An electron around a charged core in a spherical shell with Robin walls: local-energy bounds

In effective atomic units, H = −½∇² − 2/r acts in the 3D continuum region 2 < r < 4, with ∂ψ/∂r = ψ at r = 2 and ∂ψ/∂r = ½ψ at r = 4. Bound E, the lowest level with ℓ = 2, from both sides. Levels are counted within that sector.

Bounds, including intermediate ones, are rounded outwards (lower ones down, upper ones up); even an exact value may get a small safety margin. Gaps and shortfalls come from the printed numbers.

Since −2/r ≥ −1, and the lowest level without it is at least −0.000001, E ≥ −1.001.

Put r = 2 + 2x and write the radial function as f(x)/r. On 0 < x < 1,
  Hf = [−(1 + 2x + x²)f″ − (2 + 8x)f]/(8 + 16x + 8x²).
The boundary conditions are f′(0) = 3f(0) and f′(1) = (3/2)f(1). If f > 0 inside, E lies between the extremes of the local energy e = Hf/f (Barta).

For f = a₀ + a₁x + a₂x² that means 3a₀ − a₁ = 0 and 3a₀ + a₁ − a₂ = 0, so f = 1 + 3x + 6x². Then e = (−7 − 19x − 24x² − 24x³)/(4 + 20x + 52x² + 60x³ + 24x⁴), which is least at x = 0 and greatest at x = 1, so −1.75 ≤ E ≤ −0.4625.

Degree 4 allows:
  f = 5 + 15x + 7x² + x³ + 4x⁴,
  f′ = 15 + 14x + 3x² + 16x³,
  f″ = 14 + 6x + 48x²,
  e = (−3 − 13x − 26x² − 20x³ − 8x⁴ − 4x⁵)/(5 + 25x + 42x² + 30x³ + 13x⁴ + 9x⁵ + 4x⁶).
Expand both polynomials in x^j(1 − x)^(6 − j):
j | numerator | denominator | ratio
0 | −3 | 5 | −0.6000
1 | −31 | 55 | −0.5636
2 | −136 | 242 | −0.5620
3 | −314 | 548 | −0.5730
4 | −399 | 680 | −0.5868
5 | −267 | 448 | −0.5960
6 | −74 | 128 | −0.5781
The denominators are positive, so f has no other zero and e is a weighted mean of the ratios. Rows 0 and 2, rounded outwards, prove −0.6000 ≤ E ≤ −0.5619. Subdivision sharpens that to −0.6000 ≤ E ≤ −0.5704, with e least at x = 0.

Degree 5 does better:
  f = 9 + 27x + 12x² + 6x³ + 2x⁴ + 2x⁵,
  f′ = 27 + 24x + 18x² + 8x³ + 10x⁴,
  f″ = 24 + 36x + 24x² + 40x³,
  e = (−21 − 105x − 180x² − 116x³ − 78x⁴ − 30x⁵ − 8x⁶)/(36 + 180x + 300x² + 228x³ + 104x⁴ + 48x⁵ + 24x⁶ + 8x⁷).
Expand both polynomials in x^j(1 − x)^(7 − j):
j | numerator | denominator | ratio
0 | −21 | 36 | −0.58333
1 | −252 | 432 | −0.58333
2 | −1251 | 2136 | −0.58567
3 | −3326 | 5688 | −0.58474
4 | −5177 | 8876 | −0.58326
5 | −4776 | 8184 | −0.58358
6 | −2443 | 4176 | −0.58501
7 | −538 | 928 | −0.57974
Rows 2 and 7, rounded outwards, prove −0.58568 ≤ E ≤ −0.57974. Subdivision sharpens that to −0.58445 ≤ E ≤ −0.57974, with e least near x = 0.24.

The next level in the sector is Δ ≈ 1.76 higher. Polynomials fitted to flatten e about a numerical solution's energy, checked exactly, give:
degree | lower | upper | gap/Δ | seconds
4 | −0.590 | −0.573 | 0.0097 | 0.005
6 | −0.58276 | −0.58228 | 2.7e-4 | 0.01
8 | −0.582527 | −0.582508 | 1.1e-5 | 0.01
10 | −0.58251771 | −0.58251687 | 4.8e-7 | 0.02

At E ≈ −0.5825 the eigenfunction's series begins 1 + 3x + 1.33x² + 0.663x³ + 0.128x⁴ + 0.522x⁵, and f/9 begins 1 + 3x + 1.33x² + 0.667x³ + 0.222x⁴ + 0.222x⁵. The printed f of degree 5 has ⟨r⟩ ≈ 3.476, against 3.476 for the eigenfunction (both uncertified). Its bounds are 0.0027 Δ apart, while its mean energy is only 3.6e-7 Δ above E (from unrounded values). The comparison bound falls short of the best upper bound by 0.24 Δ (potential's minimum).

Local-energy bounds on the lowest level at four values of ℓ:
ℓ | lower | upper
0 | −0.8518 | −0.8517
1 | −0.7608 | −0.7607
2 | −0.5826 | −0.5825
3 | −0.3225 | −0.3224
So E lies above the lowest levels of ℓ = 0 and 1, and below every level of ℓ = 3.